Local energies for a lattice exciton on a square antiprism

The bonds ⟨ij⟩ are 1–2, 1–3, 1–7, 1–8, 2–3, 2–4, 2–8, 3–4, 3–5, 4–5, 4–6, 5–6, 5–7, 6–7, 6–8, 7–8. An electron hops with amplitude −t and a hole with −t′. They have energy U on the same site and V on bonded sites. Enclose the lowest eigenvalue E₀ for
  (a) t = 1; t′ = 3; U = −4; V = −1
  (b) t = 1; t′ = 1; U = −3; V = −2
  (c) t = 1 on 1–2, 1–8, 2–3, 3–4, 4–5, 5–6, 6–7, 7–8 and 2 elsewhere; t′ = 3; U = −3; V = −2

Bounds are rounded outwards (lower ones down, upper ones up). Percentages come from the rounded numbers as printed.

(a) Let ψ depend on the particles' sites, in the order named. No off-diagonal element is positive, so by Perron–Frobenius some ground state is nonnegative and has every symmetry. Up to the site permutations (1 2 3 4 5 6 7 8) and (1 3)(4 8)(5 7), the amplitudes (with their weights) are ψ₁ on [1,1] (8), ψ₂ on [1,2] (16), ψ₃ on [1,3] (16), ψ₄ on [1,4] (16), ψ₅ on [1,5] (8). The weight w counts the configurations that share an amplitude. H is symmetric for the squared norm Σ wψ², and ⟨H⟩ = Σ wψ(Hψ)/Σ wψ². On the amplitudes, H acts as
  (Hψ)₁ = −4ψ₁ − 8ψ₂ − 8ψ₃
  (Hψ)₂ = −4ψ₁ − 5ψ₂ − 4ψ₃ − 4ψ₄
  (Hψ)₃ = −4ψ₁ − 4ψ₂ − ψ₃ − 4ψ₄ − 4ψ₅
  (Hψ)₄ = −4ψ₂ − 4ψ₃ − 4ψ₄ − 4ψ₅
  (Hψ)₅ = −8ψ₃ − 8ψ₄
The row sums are −20, −17, −17, −16, −16, so E₀ ≥ −20 (Gershgorin).

For any positive ψ, the lowest level is a weighted average of the entry-by-entry ratios Hψ/ψ, as the overlap of ψ with that nonnegative ground state shows. So the least ratio is a lower bound (Barta), while ⟨H⟩ is an upper bound. ψ = (6, 5, 5, 5, 5) gives Hψ = (−104, −89, −89, −80, −80), with ratios of about −17.33, −17.8, −17.8, −16, −16. The least gives E₀ ≥ −89/5 = −17.8, and ⟨H⟩ = (−4992 − 7120 − 7120 − 6400 − 3200)/(288 + 400 + 400 + 400 + 200) = −3604/211 ≤ −17.0805.

ψ = (17, 14, 14, 12, 12) gives Hψ = (−292, −242, −234, −208, −208), with ratios of about −17.18, −17.29, −16.71, −17.33, −17.33. The least gives E₀ ≥ −52/3 ≥ −17.3334, and ⟨H⟩ = (−39712 − 54208 − 52416 − 39936 − 19968)/(2312 + 3136 + 3136 + 2304 + 1152) = −5156/301 ≤ −17.1295.

ψ = (90, 75, 73, 65, 65) gives Hψ = (−1544, −1287, −1253, −1112, −1104), with ratios of about −17.16, −17.16, −17.16, −17.11, −16.98. The least gives E₀ ≥ −1253/73 ≥ −17.1644, and ⟨H⟩ = (−1111680 − 1544400 − 1463504 − 1156480 − 574080)/(64800 + 90000 + 85264 + 67600 + 33800) ≤ −17.1325.

Hence −17.1644 ≤ E₀ ≤ −17.1325, a gap of 0.24% of the trial energy's depth below the best unsymmetrized configuration (at −4). Numerically (uncertified) E₀ ≈ −17.1327, so the lower bound has over 99% of the slack.

(b) Now
  (Hψ)₁ = −3ψ₁ − 4ψ₂ − 4ψ₃
  (Hψ)₂ = −2ψ₁ − 4ψ₂ − 2ψ₃ − 2ψ₄
  (Hψ)₃ = −2ψ₁ − 2ψ₂ − 2ψ₃ − 2ψ₄ − 2ψ₅
  (Hψ)₄ = −2ψ₂ − 2ψ₃ − 2ψ₄ − 2ψ₅
  (Hψ)₅ = −4ψ₃ − 4ψ₄
The row sums are −11, −10, −10, −8, −8, so E₀ ≥ −11.

ψ = (4, 3, 3, 2, 2) gives Hψ = (−36, −30, −28, −20, −20), with ratios of about −9, −10, −9.33, −10, −10. The least gives E₀ ≥ −10, and ⟨H⟩ = (−1152 − 1440 − 1344 − 640 − 320)/(128 + 144 + 144 + 64 + 32) = −153/16 = −9.5625.

ψ = (19, 16, 15, 11, 11) gives Hψ = (−181, −154, −144, −106, −104), with ratios of about −9.53, −9.625, −9.6, −9.64, −9.45. The least gives E₀ ≥ −106/11 ≥ −9.6364, and ⟨H⟩ = (−27512 − 39424 − 34560 − 18656 − 9152)/(2888 + 4096 + 3600 + 1936 + 968) ≤ −9.5865.

ψ = (87, 74, 69, 51, 50) gives Hψ = (−833, −710, −662, −488, −480), with ratios of about −9.57, −9.59, −9.59, −9.57, −9.6. The least gives E₀ ≥ −48/5 = −9.6, and ⟨H⟩ = (−579768 − 840640 − 730848 − 398208 − 192000)/(60552 + 87616 + 76176 + 41616 + 20000) ≤ −9.5868.

Hence −9.6 ≤ E₀ ≤ −9.5868, a gap of 0.20% of the trial energy's depth below the best unsymmetrized configuration (at −3). Numerically E₀ ≈ −9.5869, so the lower bound has over 99% of the slack.

(c) Now
  (Hψ)₁ = −3ψ₁ − 8ψ₂ − 10ψ₃
  (Hψ)₂ = −4ψ₁ − 7ψ₂ − 4ψ₃ − 5ψ₄
  (Hψ)₃ = −5ψ₁ − 4ψ₂ − 2ψ₃ − 4ψ₄ − 5ψ₅
  (Hψ)₄ = −5ψ₂ − 4ψ₃ − 5ψ₄ − 4ψ₅
  (Hψ)₅ = −10ψ₃ − 8ψ₄
The row sums are −21, −20, −20, −18, −18, so E₀ ≥ −21.

ψ = (18, 17, 16, 14, 14) gives Hψ = (−350, −325, −316, −275, −272), with ratios of about −19.44, −19.12, −19.75, −19.64, −19.43. The least gives E₀ ≥ −79/4 = −19.75, and ⟨H⟩ = (−50400 − 88400 − 80896 − 61600 − 30464)/(2592 + 4624 + 4096 + 3136 + 1568) ≤ −19.4655.

ψ = (85, 79, 77, 67, 67) gives Hψ = (−1657, −1536, −1498, −1306, −1306), with ratios of about −19.49, −19.44, −19.45, −19.49, −19.49. The least gives E₀ ≥ −1657/85 ≥ −19.4942, and ⟨H⟩ = (−1126760 − 1941504 − 1845536 − 1400032 − 700016)/(57800 + 99856 + 94864 + 71824 + 35912) ≤ −19.4690.

Hence −19.4942 ≤ E₀ ≤ −19.4690, a gap of 0.15% of the trial energy's depth below the best unsymmetrized configuration (at −3). Numerically E₀ ≈ −19.4691, so the lower bound has over 99% of the slack.